Temple and Schur bounds for Cu₄ as a centred triangle

All 4 sites are Cu²⁺ (s = 1/2). H = Σ J Sᵢ·Sⱼ over 6 bonds (model values, cm⁻¹):
J = 30 on 1–3, 1–4
J = −20 on 2–4, 3–4
J = −12 on 2–3
J = 8 on 1–2
Bound E(S), the lowest energy of total spin S, and find the ground state's spin.

Bounds are rounded outwards (lower ones down, upper ones up), and the squared elements w and the terms of Schur's sum are rounded up. Errors and differences come from the printed numbers.

With S(…) summing spins, H is H₀ = −12 S₂·S₃ − 20 S(2,3)·S₄ + 30 S₁·S(2,3,4) plus V = −22 S₁·S₂. If S(2,3) and S(2,3,4) have spins a and b, H₀ has Kambe's levels ε = 4 a(a+1) − 25 b(b+1) + 15 S(S+1) + 5.25. Also −22 S₁·S₂ ≥ −22×(1/2)×(1/2) = −5.5.

By Weyl, a sector's nth level is at least its nth ε − 5.5; ρ is this bound for n = 2. Its first Kambe state has ⟨H⟩ = η ≥ E, where each bond of V adds J × projection factors × the dot product of the groups it joins. V's squared elements w to other states follow from 6j symbols, and only nonzero ones are listed. Temple gives E ≥ η − Σw/(ρ − η) if η < ρ. The Schur complement gives E ≥ L if L < ρ and Σ w/(ε − 5.5 − L) ≤ η − L.

S = 1, 3 multiplets: (a, b) = (1, 3/2) at ε = −50.5, (0, 1/2) at 16.5, (1, 1/2) at 24.5.
  η = −50.5 − 22×(1/3)×(−5/4) = −124/3, between −41.334 and −41.333, and ρ = 11.
  To (0, 1/2) at 16.5: w = 22²×1/6 < 80.67
  To (1, 1/2) at 24.5: w = 22²×1/18 < 26.89
  Temple: E ≥ −41.334 − 107.56/52.333 ≥ −43.39.
  Schur: L = −43.26 works, as 80.67/54.26 + 26.89/62.26 ≤ 1.487 + 0.432 = 1.919 ≤ 1.926.

S = 0, 2 multiplets: (a, b) = (0, 1/2) at ε = −13.5, (1, 1/2) at −5.5.
  η = −13.5 + 0 = −13.5, and ρ = −11.
  To (1, 1/2) at −5.5: w = 22²×3/16 = 90.75
  Temple: E ≥ −13.5 − 90.75/2.5 ≥ −49.80, worse than Weyl's −19.
  Schur: L = −21.86 works, as 90.75/10.86 ≤ 8.357 ≤ 8.36. Weyl's −19 is better.

Diagonalization certifies −43.036 ≤ E(1) ≤ −43.035. Errors from that upper end, relative to η − E ≈ −41.333 + 43.035 = 1.702, with Schur and Ritz keeping the lowest Kambe states exactly:
  Weyl: ≥ −56 (762%)
  Temple: ≥ −43.39 (21%)
  1 state: ≥ −43.26 (13%), ≤ −41.333 (100%)
  2 states: ≥ −43.047 (0.71%), ≤ −42.69 (20%)

For other spins Weyl gives E(2) ≥ 4 from (1, 3/2). So S = 1 is lowest, by between −19 + 43.035 = 24.035 and −13.5 + 43.036 = 29.536 cm⁻¹.